A two-electron GaSb quantum dot in a magnetic field

Two electrons move in a continuous plane with ħω₀ = 10 meV of parabolic confinement and a perpendicular field of 0.8 T. GaSb is modelled by one band with m* = 0.041, dielectric constant 15.7 and |g*| = 9, taking 1 hartree = 27211.4 meV and μ_B = 0.057884 meV/T as exact. Is the ground state a singlet or a triplet?

Bounds on ε, on energies and on the fields at which levels change order are rounded outwards (lower ones down, upper ones up). Percentages come from the printed bounds.

In meV, ½ħω_c = 0.057884 × 0.8/0.041 = 1.129444, ħω = √(10² + 1.129444²) = 10.06358, and the effective hartree is 27211.4 × 0.041/15.7² = 4.526218. So the relative motion is p² + r²/4 + λ/r with λ = √(4.526218/10.06358) = 0.6706431. If λ/r raises its lowest level of angular momentum m by ε, the energy is 10.06358(2 + m + ε) − 1.129444m, less 9 × 0.057884 × 0.8 = 0.416765 for the triplets of odd m. Only m ≥ 0 can win.

In the free state, Bazley gives ε ≥ min(λ/⟨r⟩, 2), and first order ε ≤ λ⟨r⟩/(2m + 1). The tangent 1/r ≥ 3/2a − r²/2a³ leaves an oscillator.
m | ⟨r⟩ | Bazley | a | tangent | first order
0 | √(π/2) | 0.535 | 1.6 | 0.6287 + 1(√0.6725 − 1), so 0.448 | 0.841
1 | (3/2)√(π/2) | 0.356 | 2.1 | 0.4790 + 2(√0.8552 − 1), so 0.328 | 0.421
2 | (15/8)√(π/2) | 0.285 | 2.5 | 0.4024 + 3(√0.9142 − 1), so 0.270 | 0.316

Now let f be that state times n powers of r. Rayleigh–Ritz gives upper bounds, and the inner projection λ/r ≥ λ|g⟩⟨g|r|g⟩⁻¹⟨g|, on the functions g = (free Hamiltonian − energy)f, gives lower ones.
m | at λ = 0 | simple bounds | n = 8
0 | 20.127 | [25.511, 28.591] | [27.32312, 27.32313]
1 | 28.645 | [32.227, 32.882] | [32.73367, 32.73368]
2 | 37.995 | [40.863, 41.176] | [41.11835, 41.11836]
The tangent at a = 2.9 puts m = 3 above 48.881 even with the Zeeman term, and rises by about 8.7 for each further m. So the ground state is the m = 0 singlet, with the m = 1 triplet 5.41054 to 5.41056 meV higher. The simple bounds already decide among the listed m.

The first five m have these energies at other fields, where a higher m may lie lower.
B (T) | ħω | λ | m = 0 | m = 1 | m = 2 | m = 3 | m = 4
0 | √(100 + 0²) = 10.00 | 0.6728 | [27.170, 27.171] | [34.075, 34.076] | [43.112, 43.113] | [52.610, 52.611] | [62.290, 62.291]
0.2 | √(100 + 0.28236²) = 10.004 | 0.6726 | [27.179, 27.180] | [33.702, 33.703] | [42.564, 42.565] | [51.679, 51.680] | [61.185, 61.186]
0.4 | √(100 + 0.56472²) = 10.016 | 0.6722 | [27.208, 27.209] | [33.353, 33.354] | [42.049, 42.050] | [50.789, 50.790] | [60.129, 60.130]
1.2 | √(100 + 1.69417²) = 10.1425 | 0.6680 | [27.513, 27.514] | [32.213, 32.214] | [40.316, 40.317] | [47.633, 47.634] | [56.385, 56.386]
1.6 | √(100 + 2.259²) = 10.25 | 0.6645 | [27.776, 27.777] | [31.791, 31.792] | [39.642, 39.643] | [46.292, 46.293] | [54.795, 54.796]
2.4 | √(100 + 3.388²) = 10.56 | 0.6547 | [28.512, 28.513] | [31.228, 31.229] | [38.657, 38.658] | [44.059, 44.060] | [52.151, 52.152]

These selected pairs of levels provably change order:
m | n | between (T) | width/upper end | time
0 and 1 | 2 | 4.257 and 4.316 | 1.4% | 0.31 s
0 and 1 | 3 | 4.2754 and 4.2789 | 0.082% | 0.31 s
0 and 1 | 4 | 4.27631 and 4.27659 | 0.0065% | 0.30 s
0 and 1 | 6 | 4.27637 and 4.27638 | 0.00023% | 0.27 s
1 and 3 | 8 | 24.21702 and 24.21703 | 4.1×10⁻⁵% | 0.29 s